Ground-state conditions that use the Hamiltonian: 8 electrons in 6 orbitals of propynal with its C3–H6 bond stretched to 1.30 Å

Propynal (C₃H₂O, SMILES C#CC=O, with its heavy atoms numbered from the left), with its C3–H6 bond stretched from 1.11 to 1.30 Å. It lies in the xy plane. Bond lengths in Å: C3–O 1.20. We keep 8 electrons in 6 localized RHF/6-31G orbitals, and freeze the other 20. Filled in the mean field: 1 = sp(O), 2 = σ(C3–H6), 3 = πz(C3–O), 4 = p(O). Empty: 5 = πz*(C3–O), 6 = σ*(C3–H6).

H = Σ h_pq E_pq + ½ Σ (pq|rs)(E_pq E_rs − δ_qr E_ps), where E_pq = a_p†a_q + b_p†b_q, and a and b annihilate up and down electrons. Our bounds are for this finite model, defined by these rounded integrals, with h_pq = h_qp, (pq|rs) = (qp|rs) = (rs|pq) and all others zero. Repulsion integrals under 3 were replaced by their mean field. All energies are in millihartree.
h11 = −4668, h22 = −3076, h33 = −3996, h44 = −4313, h55 = −3374, h66 = −2486, h12 = 30, h14 = −16, h16 = −40, h24 = −173, h26 = −383, h35 = 609, h46 = 284
(11|11) = 883, (11|22) = 257, (11|33) = 580, (11|44) = 716, (11|55) = 488, (11|66) = 282, (22|22) = 631, (22|33) = 343, (22|44) = 298, (22|55) = 419, (22|66) = 592, (33|33) = 567, (33|44) = 573, (33|55) = 522, (33|66) = 353, (44|44) = 750, (44|55) = 491, (44|66) = 321, (55|55) = 554, (55|66) = 423, (66|66) = 600
(13|13) = 68, (14|14) = 107, (15|15) = 52, (16|16) = 9, (23|23) = 13, (24|24) = 6, (25|25) = 30, (26|26) = 160, (34|34) = 26, (35|35) = 162, (36|36) = 9, (45|45) = 14, (46|46) = 29, (56|56) = 22
(11|12) = 4, (11|16) = 22, (11|24) = 14, (11|26) = 49, (11|35) = −210, (11|46) = −98, (22|12) = −8, (22|14) = 8, (22|16) = −13, (22|24) = −5, (22|26) = 19, (22|35) = 89, (22|46) = 46, (33|12) = −4, (33|16) = 7, (33|24) = 20, (33|26) = 80, (33|35) = −94, (33|46) = −47, (44|16) = 12, (44|24) = 20, (44|26) = 56, (44|35) = −165, (44|46) = −91, (55|12) = −6, (55|16) = 3, (55|24) = 19, (55|26) = 112, (55|46) = −21, (66|12) = −6, (66|14) = 5, (66|16) = −10, (66|24) = −6, (66|35) = 76, (66|46) = 44
(12|26) = −5, (12|35) = −4, (13|15) = −57, (14|16) = −26, (15|23) = −4, (15|25) = −8, (15|36) = −3, (15|56) = −5, (16|35) = −9, (16|46) = −5, (23|25) = 19, (23|36) = 9, (23|56) = 15, (24|26) = 26, (24|46) = −3, (25|36) = 14, (25|56) = 23, (26|35) = 35, (26|46) = −12, (34|36) = −3, (34|45) = −17, (34|56) = 6, (35|46) = 49, (36|45) = 5, (36|56) = 12

We want to raise a lower bound on the energy E of the lowest singlet by using that it is an eigenstate, and not just any state. The variational 2-RDM (two-electron reduced density matrix) lower bound, or bootstrap, is a semidefinite program. Its unknowns are the one- and two-body moments (expectation values), and it minimizes ⟨H⟩ under conditions that the true state meets. The moments that it finds, the minimizer, need not be those of any state. They can be taken real, and averaged over spin rotations and the changes of orbitals' signs that leave H unchanged. They obey the sum rules ⟨N⟩ = 8, ⟨E_pq N⟩ = 8⟨E_pq⟩ and ⟨S²⟩ = 0, with ⟨b_p†a_q S₊⟩ = 0 since S₊ = Σ a_p†b_p annihilates a singlet. The usual conditions are ⟨O†O⟩ ≥ 0 for every O that removes two electrons (the P condition), adds two (Q) or moves one (G), and each splits into a singlet and a triplet block by the spin of O. We first tried the removal, attachment and spin-flip conditions below on top of P, Q and G, with thresholds just under the exact ones, but together they closed under 1% of the gap. So, to give them more to do, we start with P alone. At each step we try further conditions, going on to larger ones, up to a limit, if none gains much. We shortlist them by their results, and from that list keep the cheapest that gains at least two thirds as much as the best.

For orbital 1, say, α1 = a1†a1, β1 = b1†b1, α1′ = 1 − α1, n1 = E11, m1 = 2 − n1, S1 is its spin, and z1 and s1 project on zero and single occupation. A configuration lists the number of electrons in each orbital. The upper bound comes from a trial state, here the lowest singlet eigenvector, at −18707.411. Its main configurations, with their weights rounded down, are 222200 94.3%, 220220 3.0%, 202202 1.3%, 221111 0.40%, 211211 0.22%, 221210 0.20%. Numbers are computed in floating point unless they are called proved. Proved bounds are rounded outwards. Unproved energies and gains can be off by 1 in their last digit, as we round them so that they add up. Working uses the printed numbers, an expectation value given without working uses the unrounded moments, and a 0 may be a small number rounded.

If O takes the state into sectors whose energies are all at least E + Δ, then ⟨O†[H, O]⟩ ≥ Δ⟨O†O⟩. With O a combination of single annihilators (removal) or creators (attachment), this is a matrix condition on the two-body moments, as in the extended Koopmans theorem. For spin flips, O is a combination of the a_p†b_q, and we add the same inequality for O†, which cancels the three-body terms.

We need proved thresholds Δ. The trial state proves E ≤ −18707.411, and P, Q and G prove these bounds on the neighbouring sectors, all rounded outwards.
Removing an electron gives a doublet, at least −18273.174. So removal energies are at least −18273.174 − (−18707.411) ≥ 434.
Adding an electron gives a doublet, at least −18491.417. So attachment energies are at least −18491.417 − (−18707.411) ≥ 215.
Flipping a spin gives a triplet, at least −18504.611. So spin-flip energies are at least −18504.611 − (−18707.411) ≥ 202.

Step 1. P alone gives −23851.989, which leaves a gap of 5144.578. We show a few of the moments, rounded, in units of 10⁻³. We mostly pick ones that differ a lot from the trial state's, or that a test below depends on.
moment | meaning | trial state | minimizer
m3 | holes in πz(C3–O) | 71 | 1996
z2 | σ(C3–H6) empty | 15 | −2955
m1m2 | holes in sp(O) times holes in σ(C3–H6) | 0 | 15596
m3m4 | holes in πz(C3–O) times holes in p(O) | 5 | 3903
S1·S2 | spin correlation of sp(O) and σ(C3–H6) | 0 | −2935
E61 | an electron from sp(O) to σ*(C3–H6) | 1 | 159
E62m1 | an electron from σ(C3–H6) to σ*(C3–H6), times holes in sp(O) | 0 | −1606
Against the trial state, the minimizer changes the terms of H that move no electrons by −5093.21. Among the others, it saves most on moving an electron from sp(O) to σ*(C3–H6) (−39.68), then an electron from σ(C3–H6) to p(O) (−30.86), then an electron from sp(O) to p(O) (−28.39).

The largest Δ at which each condition holds in the trial state is 503 for removal, 239 for attachment and 222 for spin flips, and in the minimizer 1291, −474 and 1. That leaves out the eigenvectors of the right-hand side's matrix with eigenvalues under 0.0001.

At each step we search separately for broken removal, attachment and spin-flip inequalities, and reserve up to two numbered tests for them in this step, and up to one in each later step, even if other kinds of test promise more. To find the other numbered tests, we scan thousands of simple inequalities at the minimizer, and pick a few that it breaks, favouring short ones with a large estimated gain.

(1) This tests the energy of adding an electron to πz(C3–O), with O = a3†. We write out the commutator's largest terms, with the moments as plain numbers, and add the others last.
⟨O†[H, O]⟩ = ⟨−280 m3m4 − 273 m1m3 − 168.25 m2m3 − 567 z3 − 272 m3 + 80 E62m3 + 174.25 m3n6 + …⟩ = −280(3.9033) − 273(−3.9222) − 168.25(−3.9229) − 567(1.0009) − 272(1.9961) + 80(0.6475) + 174.25(0.0662) + 8.12 ≈ −401.13
⟨O†O⟩ = ⟨½ m3⟩ = 0.998
With Δ = 215, ⟨O†[H, O]⟩ − Δ⟨O†O⟩ = −401.13 − 215(0.998) = −615.7, which is impossible. The trial state gives 17.1.

(2) This tests the energy of flipping a spin in σ(C3–H6), with O = a2†b2.
⟨[O†, [H, O]]⟩ = ⟨49 E62m1 + 80 E62m3 + 56 E62m4 + 90 E42 + 14 E42m1 + 20 E42m3 + 19 E62m2 + …⟩ = 49(−1.6065) + 80(0.6475) + 56(0.6452) + 90(0.2161) + 14(−1.0976) + 20(0.4322) + 19(0.3138) + 10.14 ≈ 38.04
⟨O†O + OO†⟩ = ⟨m2 − 2 z2⟩ = 3.9518
With Δ = 202, ⟨[O†, [H, O]]⟩ − Δ⟨O†O + OO†⟩ = 38.04 − 202(3.9518) ≈ −760.22, which is impossible. The trial state gives 2.8.

(3) X = α2′ − α1′ − β1′ takes integer values, so X(X − 1) ≥ 0.
⟨½X(X − 1)⟩ = ⟨α1′ + β1′ + α1′β1′ − α1′α2′ − β1′α2′⟩ = −979 + (−979) + (−2955) − 2921 − 4877 = −12711, which is impossible. The trial state gives 1.9.

Erdahl's T2 condition is ⟨O†O + OO†⟩ ≥ 0 for any sum O of products of a creator followed by two annihilators. The three-body terms cancel. Braces limit O to some orbitals. Three sets in braces give the orbitals for each of O's three factors. Doublet or quartet limits O to that spin. We can ask that a few orbitals have a positive reduced density matrix, with only the electron numbers and spins that the other orbitals can complete. Its higher moments are new unknowns, shared with any other condition on those orbitals.
A condition's cost is its number of Lagrange multipliers: one for an equation or inequality, and r(r + 1)/2 for each spin block with r rows, which makes 2034 for P, Q and G. Its least eigenvalue is that of its matrix at the current minimizer, in the moments' units, with a row for each distinct product of operators. Its gain is the rise in the bound when we add it and solve again. A density matrix has a row for each allowed state. Higher moments are chosen to make the least eigenvalue as large as possible, even where kept conditions share them.
To search for good orbitals for a type of condition, we estimate the gains of many choices, solve with up to three of the most promising, and list the best. Other candidates may just take the orbitals of a numbered test. In all we solve with 15 conditions, and list 12.
condition | cost | least eigenvalue | gain
(1) alone | 1 | – | 394.603
(2) alone | 1 | – | 1355.029
density matrix of {1,2} | 15 | −2937 | 2777.233
attachment energies ≥ 215 | 21 | – | 773.110
removal energies ≥ 434 | 21 | – | 0.000
T2 on {1}†{2}{2,3,5,6} | 34 | −11821 | 2018.143
quartet T2 on {1,2,3} | 45 | −5859 | 1786.177
triplet Q | 120 | −1000 | 3332.706
singlet Q | 231 | −2996 | 3989.311
spin-flip energies ≥ 202 | 666 | – | 1755.734
triplet G | 666 | −5994 | 4175.839
singlet G | 666 | −11987 | 5115.787
We keep singlet Q, and the gap falls to 1155.267.

Step 2.
moment | meaning | trial state | minimizer
m1m2 | holes in sp(O) times holes in σ(C3–H6) | 0 | 2532
m2n6 | holes in σ(C3–H6) times electrons in σ*(C3–H6) | 61 | 1118
S1·S2 | spin correlation of sp(O) and σ(C3–H6) | 0 | 631
E53 | an electron from πz(C3–O) to πz*(C3–O) | 49 | 108
E51E13 | electrons from sp(O) to πz*(C3–O) and from πz(C3–O) to sp(O) | 0 | −870
With K = n5 + n6 electrons excited, ⟨K(K − 1)⟩/⟨K⟩ would be 1 for double excitations alone. It is 1.03 in the trial state and 1.89 in the minimizer, whose excitations come in larger bunches.

(4) This tests the energy of flipping a spin in sp(O), with O = a1†b1.
⟨[O†, [H, O]]⟩ = ⟨152 E51E13 + (856/3) S1·S4 − 76 E53m1 + (544/3) S1·S3 + 8 E41m2 + 9 E61E35 + 9 E61E53 + …⟩ = 152(−0.8696) + (856/3)(−0.3926) − 76(−0.8686) + (544/3)(−0.2385) + 8(3.033) + 9(1.0694) + 9(−0.9599) + 2.1 ≈ −194.09
⟨O†O + OO†⟩ = ⟨m1 − 2 z1⟩ = 0.0092
With Δ = 202, ⟨[O†, [H, O]]⟩ − Δ⟨O†O + OO†⟩ = −194.09 − 202(0.0092) ≈ −195.95, which is impossible. The trial state gives 0.17.

T1 is like T2, but for products of three annihilators.
(5) This tests the amplitude for moving an electron from πz(C3–O) to πz*(C3–O) with the T1 operators u = a2a5a6, v = a2a3a6 and w = a2a4a5, writing (u,v) for ⟨u†v + vu†⟩.
(u,u) = ⟨α2α5α6 + α2′α5′α6′⟩ = ⟨α2′ − α2′α5 − α2′α6 + α5α6⟩ = 14 − 197 − 368 + 283 = −268, which is already impossible
(v,v) = ⟨α2α3α6 + α2′α3′α6′⟩ = ⟨α6 + α2′α3′ − α2′α6 − α3′α6⟩ = 380 + (−344) − 368 − (−14) = −318, which is already impossible
(w,w) = ⟨α2α4α5 + α2′α4′α5′⟩ = ⟨α5 + α2′α4′ − α2′α5 − α4′α5⟩ = 319 + 52 − 197 − 178 = −4, which is already impossible
(u,v) = ⟨−a5†a3α2′ + a5†a3α6⟩ = −257 + (−334) = −591
(u,w) = ⟨a6†a4α2′ − a6†a4α5⟩ = 252 − (−199) = 451
(v,w) = ⟨a3†a6†a5a4⟩ = −234
For O = 6u + 5v − 2w, (O,O) = 36(−268) + 25(−318) + 4(−4) + 60(−591) − 24(451) − 20(−234) = −59218, which is impossible. The trial state gives 220.

The stability condition is ⟨[O†, [H, O]]⟩ ≥ 0 for every combination O of the E_pq, which keeps N and S and so can't lower the energy.
We solve with 15 conditions, and list 12.
condition | cost | least eigenvalue | gain
(5) alone | 1 | – | 881.506
(4) alone | 1 | – | 332.369
quartet T2 on {1,4} | 3 | −260 | 67.985
(5) with any coefficients | 6 | −913 | 914.730
removal energies ≥ 434 | 21 | – | 25.245
attachment energies ≥ 215 | 21 | – | 0.000
T2 on {1}†{2,6}{3,5} | 46 | −2393 | 423.723
triplet Q | 120 | −761 | 1107.731
singlet G | 666 | −2664 | 1143.314
triplet G | 666 | −858 | 703.288
spin-flip energies ≥ 202 | 666 | – | 959.380
stability condition | 666 | – | 0.000
The last addition has raised the gain of removal energies ≥ 434 from 0.000 to 25.245. We keep (5) alone, and the gap falls to 273.761.

Step 3.
moment | meaning | trial state | minimizer
m2m3 | holes in σ(C3–H6) times holes in πz(C3–O) | 5 | 2729
S2·S3 | spin correlation of σ(C3–H6) and πz(C3–O) | −2 | 677
S3·S4 | spin correlation of πz(C3–O) and p(O) | 0 | −541
E53 | an electron from πz(C3–O) to πz*(C3–O) | 49 | 20
E64m1 | an electron from p(O) to σ*(C3–H6), times holes in sp(O) | 0 | −1230
⟨K(K − 1)⟩/⟨K⟩ is 1.26, against 1.03 in the trial state.

(6) This tests the energy of removing an electron from σ(C3–H6), p(O) and σ*(C3–H6), with O = −b2 + 2 b4 + 3 b6.
⟨O†[H, O]⟩ = ⟨2287 E64m1 + 2432 − 1056 m1m4 + 3045.5 E64m2 + 2362.5 E64m3 − 963.5 m3m4 + 2644.75 m2n6 + …⟩ = 2287(−1.2304) + 2432 − 1056(2.0487) + 3045.5(0.6782) + 2362.5(0.8216) − 963.5(−1.8538) + 2644.75(0.494) + (−1731.35) ≈ 2822.43
⟨O†O⟩ = ⟨5 − ½ m2 − 2 m4 + (9/2) n6 − 2 E42 − 3 E62 + 6 E64⟩ = 7.6715
With Δ = 434, ⟨O†[H, O]⟩ − Δ⟨O†O⟩ = 2822.43 − 434(7.6715) ≈ −507, which is impossible. The trial state gives 408.35. Mixing in 507/915.35 ≈ 55% of the trial state would repair it, so alone it can close at most that much of the gap.

(7) The spin of p(O) can couple to πz(C3–O) only while that holds one electron, and S3·S4 is −¾ in a singlet and ¼ in a triplet. So S3·S4 ≥ −¾ s3.
⟨¾ s3 + S3·S4⟩ = ¾(9) + (−541) ≈ −534, which is impossible. The trial state gives 6.2.

We solve with 14 conditions, and list 11.
condition | cost | least eigenvalue | gain
(6) alone | 1 | – | 7.089
density matrix of {3,4} | 15 | −167 | 24.703
attachment energies ≥ 215 | 21 | – | 11.495
removal energies ≥ 434 | 21 | – | 9.710
(7) for every choice of orbitals | 30 | – | 28.301
T2 on {3}†{1,2}{2,6} | 34 | −2395 | 48.337
quartet T2 on {3,4,6} | 45 | −415 | 40.166
triplet Q | 120 | −847 | 226.225
triplet G | 666 | −829 | 212.471
spin-flip energies ≥ 202 | 666 | – | 149.242
singlet G | 666 | −2406 | 261.808
The last addition has raised the gain of attachment energies ≥ 215 from 0.000 to 11.495. We keep triplet Q, and the gap falls to 47.536.

Step 4.
moment | meaning | trial state | minimizer
z2 | σ(C3–H6) empty | 15 | 37
m3n6 | holes in πz(C3–O) times electrons in σ*(C3–H6) | 10 | 145
n5n6 | electrons in πz*(C3–O) times electrons in σ*(C3–H6) | 10 | 142
S2·S4 | spin correlation of σ(C3–H6) and p(O) | −1 | −3
E53E64 | electrons from πz(C3–O) to πz*(C3–O) and from p(O) to σ*(C3–H6) | −122 | −411
Against the trial state, the minimizer changes the terms of H that move no electrons by +59.47. Among the others, it saves most on moving two electrons from πz(C3–O) and p(O) to πz*(C3–O) and σ*(C3–H6) (−27.25), then two electrons from σ(C3–H6) and πz(C3–O) to πz*(C3–O) and σ*(C3–H6) (−23.81), then a pair from σ(C3–H6) to σ*(C3–H6) (−20.38).
⟨K(K − 1)⟩/⟨K⟩ is 2.43, against 1.03 in the trial state.

(8) W = 2 S2·S4 + S1·S2 vanishes unless σ(C3–H6) has an unpaired electron. If only orbital 4 has one too, W ≥ −3/2, and if only 1 has, W ≥ −¾. If both have, W is ¾ in the quartet and −¾ ± ½√3 in the doublets. So, rounding down, W ≥ −(13/8) s2.
⟨(13/8) s2 + 2 S2·S4 + S1·S2⟩ = (13/8)(−12) + 2(−3) + 0 = −25.5, which is impossible. The trial state gives 4.2.

We solve with 13 conditions, and list 9.
condition | cost | least eigenvalue | gain
(8) alone | 1 | – | 1.431
removal energies ≥ 434 | 21 | – | 0.000
attachment energies ≥ 215 | 21 | – | 0.000
T2 on {2,4,6}†{2}{6} | 27 | −13 | 5.874
quartet T2 on {3,5,6} | 45 | −38 | 7.736
density matrix of {1,2,4} | 91 | −1.0 | 2.360
triplet G | 666 | −20 | 9.587
singlet G | 666 | −196 | 41.682
spin-flip energies ≥ 202 | 666 | – | 0.000
The last addition has cut the gain of removal energies ≥ 434 from 9.710 to 0.000. We keep singlet G, and the gap falls to 5.854.

Step 5. The unit is now 10⁻⁴.
moment | meaning | trial state | minimizer
z2 | σ(C3–H6) empty | 145 | 187
m2n5 | holes in σ(C3–H6) times electrons in πz*(C3–O) | 62 | 622
n5n6 | electrons in πz*(C3–O) times electrons in σ*(C3–H6) | 96 | 640
S2·S6 | spin correlation of σ(C3–H6) and σ*(C3–H6) | −3 | −8
E52E63 | electrons from σ(C3–H6) to πz*(C3–O) and from πz(C3–O) to σ*(C3–H6) | −379 | −1809
⟨K(K − 1)⟩/⟨K⟩ is 1.98, against 1.03 in the trial state.

(9) The spin of σ(C3–H6) can't pair fully with πz(C3–O) and σ*(C3–H6) at once. They have spin j ≤ 1, and its product with a spin ½ is at least −(j + 1)/2. So S2·(S3 + S6) ≥ −s2.
⟨s2 + S2·S3 + S2·S6⟩ = −8 + (−13) + (−8) = −29, which is impossible. The trial state gives 14.6. So alone it can close at most 29/43.6 ≈ 67% of the gap.

(10) This tests the amplitude for moving two electrons from σ(C3–H6) and πz(C3–O) to πz*(C3–O) and σ*(C3–H6) with the T1 operators u = b2a3a5, v = a2b2a6 and w = a5b5a6.
(u,u) = ⟨β2α3α5 + β2′α3′α5′⟩ = ⟨α5 + β2′α3′ − β2′α5 − α3′α5⟩ = 395 + 138 − 164 − 373 = −4, which is already impossible
(v,v) = ⟨α2β2α6 + α2′β2′α6′⟩ = ⟨α6 + α2′β2′ − α2′α6 − β2′α6⟩ = 211 + 187 − 183 − 178 = 37
(w,w) = ⟨α5β5α6 + α5′β5′α6′⟩ = ⟨1 − α5 − β5 − α6 + α5β5 + α5α6 + β5α6⟩ = 10000 − 395 − 395 − 211 + 365 + 156 + 164 = 9684
(u,v) = ⟨−a2†a6†a5a3⟩ = 0
(u,w) = ⟨a6†b5†b2a3⟩ = −696
(v,w) = ⟨a5†b5†b2a2⟩ = −348
For O = 14u + 4v + w, (O,O) = 196(−4) + 16(37) + 9684 + 112(0) + 28(−696) + 8(−348) = −12780, which is impossible. The trial state gives 6249. So alone it can close at most 12780/19029 ≈ 67% of the gap.

We solve with 13 conditions, and list 10.
condition | cost | least eigenvalue | gain
(9) alone | 1 | – | 0.363
(10) alone | 1 | – | 1.266
(10) with any coefficients | 6 | −61 | 1.354
attachment energies ≥ 215 | 21 | – | 0.000
removal energies ≥ 434 | 21 | – | 0.000
quartet T2 on {2,3,4} | 45 | −38 | 1.277
(9) for every choice of orbitals | 60 | – | 0.426
T2 on {2}†{3,5}{2,4,6} | 99 | −103 | 2.420
triplet G | 666 | −228 | 3.324
spin-flip energies ≥ 202 | 666 | – | 0.000
We keep T2 on {2}†{3,5}{2,4,6}, and the gap falls to 3.434.

How much does the threshold matter? The least spin-flip energy, from the sectors' lowest eigenvalues, is 220.2. We impose the spin-flip condition with several thresholds, valid or not.
Δ | bound at the start | with our other additions
152 | −22123.837 | −18710.845
202 | −22096.255 | −18710.845
227 | −22085.643 | −18710.823
242 | −22079.095 | −18709.821
322 | −21678.317 | over 100 above the trial state
From Δ = 322 on, a result lies above the trial state's −18707.411. So a threshold that is only guessed can give a false bound.

T2′ extends T2 by letting each of its two squares add its own single annihilators, on any of the same orbitals, to O.
Our five additions cost 1117. Leaving out each addition in turn would lose 15.219, 0.000, 4.133, 38.231 and 2.420. So (5) could now be dropped. For comparison, P, Q and G leave 2.530 alone, or 0.025 with all of T2′.

For the conditions that we kept, the Lagrange multipliers write H as a constant plus terms with nonnegative expectation values (a sum-of-squares certificate, too long to print). Rounding them and the trial state, checking in exact arithmetic and rounding the result outwards proves −18710.846 ≤ E ≤ −18707.411.
Evaluating the certificate in the trial state shows where the remaining gap is, rounded so as to add up: 0.197 in P, 0.516 in singlet Q, 0.532 in triplet Q, 1.234 in singlet G and 0.955 in T2 on {2}†{3,5}{2,4,6}. The other condition has under 0.001.